TM gap above band 6 of a square photonic crystal of round rods, with plane group p4mm

Light in the plane of an infinite crystal obeys −∇²E = (2πν)² εE, for the field perpendicular to the plane, where ν is 1 over the vacuum wavelength. The cell is spanned by perpendicular vectors of length 1. With centres in fractional coordinates, ε = 9 in a disc of radius 0.23 centred at (0, 0); ε = 9 in a disc of radius 0.18 centred at (1/2, 1/2); and ε = 1 elsewhere. Bound max ν₆(k) and min ν₇(k) over the Brillouin zone.

Bounds, including that on |k|, are rounded outwards (lower ones down, upper ones up). So are the percentages that bound gap/midgap, which come from the printed bounds on ν.

Wave vectors are listed in the reciprocal basis, so exp(2πi G·r) is periodic for integers G = (h, j), and |G|² = h² + j². The discs fill f = π×0.23² ≈ 0.1662 and π×0.18² ≈ 0.1018 of the cell. So ε has mean 3.144 and Fourier coefficients 8 × Σ f F S, where F = 2J₁(x)/x at x = 2π|G| × radius, and S is the mean of exp(−2πi G·r) over the centres. These are the first few, with each entry calculated from unrounded values:

G | G² | x | F | S | coefficient
(1, 0) | 1 | 1.45, 1.13 | 0.761, 0.848 | 1, −1 | 0.321
(1, 1) | 2 | 2.04, 1.60 | 0.561, 0.713 | 1, 1 | 1.326
(2, 0) | 4 | 2.89, 2.26 | 0.262, 0.483 | 1, 1 | 0.742
(2, 1) | 5 | 3.23, 2.53 | 0.154, 0.387 | 1, −1 | −0.111
(2, 2) | 8 | 4.09, 3.20 | −0.048, 0.164 | 1, 1 | 0.069
(3, 0) | 9 | 4.34, 3.39 | −0.084, 0.107 | 1, −1 | −0.200
(3, 1) | 10 | 4.57, 3.58 | −0.109, 0.059 | 1, 1 | −0.097

Write [g] for a function's matrix in the kept plane waves. Ritz's method, with [ε], gives upper bounds. By Cauchy–Schwarz, multiplication by a positive g is at least the operator that is [1/g]⁻¹ on those waves and 0 on the rest. Apply that to g = c − ε, with a constant c > 9. The omitted waves then decouple and see ε = c. So replacing [ε] by c − [1/g]⁻¹ gives lower bounds, so long as each omitted wave has |k + G|² ≥ cν².

Symmetry and time reversal leave 1/8 of the zone, a triangle with corners Γ = (0, 0), X = (1/2, 0) and M = (1/2, 1/2). There |k| ≤ 0.7072, so c = (least omitted |G| − 0.7072)²/0.91², rounded down, serves up to ν = 0.91. Where a coarse search puts the edges:

waves | next G² | c | ν₆ at Γ | ν₇ at Γ | time
13 | 5 | 2.82 | ≤ 0.780, no lower bound | ≤ 0.835, no lower bound | 4 ms
45 | 16 | 13 | [0.669, 0.710] | [0.748, 0.792] | 9 ms
137 | 45 | 43.4 | [0.7010, 0.7056] | [0.7859, 0.7880] | 53 ms
349 | 113 | 118 | [0.70408, 0.70509] | [0.78729, 0.78772] | 0.4 s

With 349 waves, the symmetry points and corners have:

k | vacuum ν² | ν₆ | ν₇
Γ | 0, 1 (×4), 2 (×4) | [0.704, 0.706] | [0.787, 0.788]
X | 1/4 (×2), 5/4 (×4), 9/4 (×2) | [0.678, 0.680] | [0.838, 0.840]
M | 1/2 (×4), 5/2 (×8) | [0.701, 0.703] | [0.838, 0.840]

The quadratic form is convex in k. So on a triangle, the top Ritz value in the centre's six lowest states is greatest at a corner, and bounds ν₆ from above. Five triangles give ν₆ ≤ 0.7237:

corners | its ν there
Γ, (1/4, 0), (1/8, 1/8) | 0.7190, 0.6999, 0.7069
(1/8, 1/8), (1/4, 0), (1/4, 1/4) | 0.7056, 0.7046, 0.7058
(1/4, 0), X, (1/4, 1/4) | 0.6970, 0.6885, 0.7237
(1/4, 1/4), X, (1/2, 1/4) | 0.7194, 0.6942, 0.6964
(1/4, 1/4), (1/2, 1/4), M | 0.7071, 0.6995, 0.7219

For ν₇, take the lower-bound form, replace it by its tangent in k at the centre, and add a large penalty, of rank six, on its own six lowest states there. The least eigenvalue is then at most ν₇², and concave in k, so it's least at a corner. Five triangles give ν₇ ≥ 0.7792:

corners | its ν there
Γ, (1/8, 0), (1/8, 1/8) | 0.7792, 0.7947, 0.7994
(1/8, 0), (1/4, 0), (1/8, 1/8) | 0.7951, 0.8116, 0.7991
(1/8, 1/8), (1/4, 0), (1/4, 1/4) | 0.8010, 0.8070, 0.8268
(1/4, 0), X, (1/4, 1/4) | 0.8108, 0.8312, 0.8150
(1/4, 1/4), X, M | 0.8230, 0.8164, 0.8163

Now bisect the worst cell repeatedly, each half keeping its parent's bound if that is better.

triangles | max ν₆ ≤ | min ν₇ ≥ | gap/midgap ≥ | time
1 + 1 | 0.7533 | 0.7217 | not proved | 75 ms
5 + 5 | 0.7237 | 0.7792 | 7.3% | 0.4 s
20 + 20 | 0.7065 | 0.7872 | 10.8% | 2.1 s
80 + 20 | 0.7051 | 0.7872 | 11.0% | 4.0 s

So 0.7051 < ν < 0.7872 has no TM mode. Conversely ν₆ ≥ 0.70408 at Γ and ν₇ ≤ 0.78772 there too, which encloses both edges and limits the ratio to 11.3%. Before rounding, the cutoff's uncertainty in those two levels makes up nearly all of the enclosures' combined width. Those two Ritz states hold 89% and 64% of their electric energy where ε = 9.

With 145 waves and other sizes:

radius | max ν₆ | min ν₇
0.2, 0.15 | [0.797, 0.809] | [0.811, 0.814]
0.22, 0.17 | [0.728, 0.737] | [0.796, 0.800]
0.24, 0.19 | [0.672, 0.679] | [0.753, 0.761]
0.26, 0.21 | [0.633, 0.639] | [0.697, 0.705]

Raising ε anywhere lowers every frequency, so 0.737 < ν < 0.753 stays free of TM modes even if each radius errs independently by up to 0.01.